Is there a complete gap above band 2 of a rectangular lattice with plane group p2mm?

An atom in the infinite continuum has H = −∇² + V with

V = −0.8 cos y + cos x cos y + cos 2x.

The coordinates are the phases bᵢ·r of the cell's reciprocal basis, so ∇² = ∂x² + 2∂y², with energies in units of ħ²b₁²/2m. Reciprocal vectors G = (h, j) have integer entries, and |G|² = h² + 2j². Bound Δ = min E₃(k) − max E₂(k), over the whole Brillouin zone of the primitive cell.

Bounds are rounded outwards (lower ones down, upper ones up), and squared distances are rounded up. Percentages and bounds on Δ come from the printed numbers, unless marked “before rounding” or “by slope”.

Term by term V ≥ −(0.8×1 + 1×1 + 1×1) = −2.8, and subdividing the cell proves V ≥ v = −1.93. Treated as separate oscillators (uncertified), the wells give Δ ≈ 2.1.

well at (in units of π) | per primitive cell | V | curvatures κ | quanta √(2κ) | lowest level
(0.58, 0) | 2 | −1.93 | 2.10, 3.75 | 2.05, 2.74 | 0.47

Symmetry and time reversal leave 1/4 of the zone, a quadrilateral with corners Γ = (0, 0), X = (1/2, 0), Y = (0, 1/2) and S = (1/2, 1/2), where |k|² ≤ 3/4. Plane waves up to a cutoff give upper bounds. On the rest H(k) ≥ d(G) = (|G| − |k|max)² − 1.93. If every d exceeds 1.9, subtracting Σ V|G⟩⟨G|V/(d − 1.9) over them (Schur) gives a lower matrix, whose levels below 1.9 are lower bounds at every k. Where a coarse search puts the edges, the two matrices give:

G² up to | waves | least d | E₂ at Y | E₃ at Y
4 | 11 | (√6 − 0.866)² − 1.93 ≈ 0.6 | ≤ 0.573, no lower bound | ≤ 0.756, no lower bound
11 | 27 | (√12 − 0.866)² − 1.93 ≈ 4.8 | [0.498, 0.512] | [0.6731, 0.6793]
22 | 51 | (√24 − 0.866)² − 1.93 ≈ 14.3 | [0.507126, 0.507218] | [0.676910, 0.676927]
44 | 101 | (√48 − 0.866)² − 1.93 ≈ 34.8 | [0.507163, 0.507164] | [0.676916, 0.676917]

With 101 waves, the symmetry points and corners show that Δ ≤ 0.677 − 0.507 = 0.17:

k | levels for V = 0 | lower bands, roughly | E₂ | E₃
Γ | 0, 1 (×2) | −0.34 | [0.297, 0.298] | [1.129, 1.130]
X | 1/4 (×2), 9/4 (×6) | −0.21 | [−0.014, −0.013] | [1.837, 1.838]
Y | 1/2 (×2), 3/2 (×4) | −0.15 | [0.507, 0.508] | [0.676, 0.677]
S | 3/4 (×4) | −0.05 | [0.260, 0.261] | [0.805, 0.806]

In between, use that H(k) − |k|² is affine in k. Cut the domain into six cells and freeze the two lowest states of each centre. Their top Ritz value is at least E₂ and convex in k, so the corners prove E₂ ≤ 0.627:

corners | top Ritz value there
Γ, (0, 1/4), (1/4, 1/4) | 0.344, 0.418, 0.318
Γ, X, S | 0.514, 0.016, 0.453
(0, 1/4), Y, (1/8, 3/8) | 0.428, 0.578, 0.447
(0, 1/4), (1/8, 3/8), (1/4, 1/4) | 0.441, 0.436, 0.277
(1/4, 1/4), Y, (1/4, 1/2) | 0.333, 0.627, 0.431
(1/4, 1/4), (1/4, 1/2), S | 0.321, 0.429, 0.321

For E₃, cut the domain afresh, and in each cell add to the lower matrix a large multiple of the projector on the centre's two lowest states. That has rank two, so the least eigenvalue μ is still at most E₃. For any point c, μ − |k − c|² is concave in k, so its least value at the corners bounds the whole cell. With rounded entries this gives E₃ ≥ 0.620:

corners | μ there | c | squared distance to c | least difference
Γ, (0, 1/4), (1/4, 1/4) | 1.103, 0.940, 1.043 | (0, 1/4) | 0.125, 0, 0.063 | 0.940
Γ, X, (1/4, 1/4) | 0.996, 1.823, 1.046 | (0.09, 0.09) | 0.025, 0.185, 0.077 | 0.969
(0, 1/4), Y, (1/8, 3/8) | 0.922, 0.620, 0.778 | Y | 0.125, 0, 0.047 | 0.620
(0, 1/4), (1/8, 3/8), (1/4, 1/4) | 0.931, 0.768, 1.053 | (1/8, 3/8) | 0.047, 0, 0.047 | 0.768
(1/4, 1/4), Y, S | 0.993, 0.642, 0.765 | (0.13, 0.5) | 0.140, 0.017, 0.137 | 0.625
(1/4, 1/4), X, S | 1.060, 1.832, 0.664 | S | 0.188, 0.500, 0 | 0.664

Conversely, E₂ ≥ 0.50716363 at Y and E₃ ≤ 0.67691660 there too, so Δ ≤ 0.16975297. The slack is the distance to that, as a share of its size. Now bisect the worst cell repeatedly, each half keeping its parent's bound if that is better. Here the corner values and distances aren't rounded. For comparison, the last column uses only that √(E + 1.93) has slope at most 1 in k, with at least as many cells.

cells | max E₂ ≤ | min E₃ ≥ | Δ ≥ | slack | time | Δ ≥, by slope
2 + 2 | 0.693 | 0.568 | −0.125 | 174% | 13 ms | −2.691
6 + 6 | 0.627 | 0.620 | −0.007 | 104% | 52 ms | −1.280
24 + 24 | 0.50751 | 0.67642 | 0.16891 | 0.50% | 0.2 s | −0.420
100 + 100 | 0.50716365 | 0.67691659 | 0.16975294 | 1.8×10⁻⁵% | 1.1 s | −0.004

So 0.16975294 ≤ Δ ≤ 0.16975297, and the gap is complete. Before rounding, the cutoff's uncertainty in the two levels behind the upper bound makes up 87% of this interval. Discarding the cells whose bounds rule them out puts the maximum within 0.00013 of Y and the minimum within 0.00013 of Y, up to symmetry. The oscillator estimate is about 12 times the gap.

The same proof at other depths gives:

V scaled by | max E₂ | min E₃ | Δ
0.25 | [1.012, 1.013] | [0.741, 0.743] | [−0.272, −0.269]
0.5 | [0.880, 0.881] | [0.720, 0.721] | [−0.161, −0.159]
0.75 | [0.732, 0.733] | [0.687, 0.688] | [−0.046, −0.044]
1 | [0.50716363, 0.50716365] | [0.67691659, 0.67691660] | [0.16975294, 0.16975297]

The gap opens between 0.75 and 1 times this depth.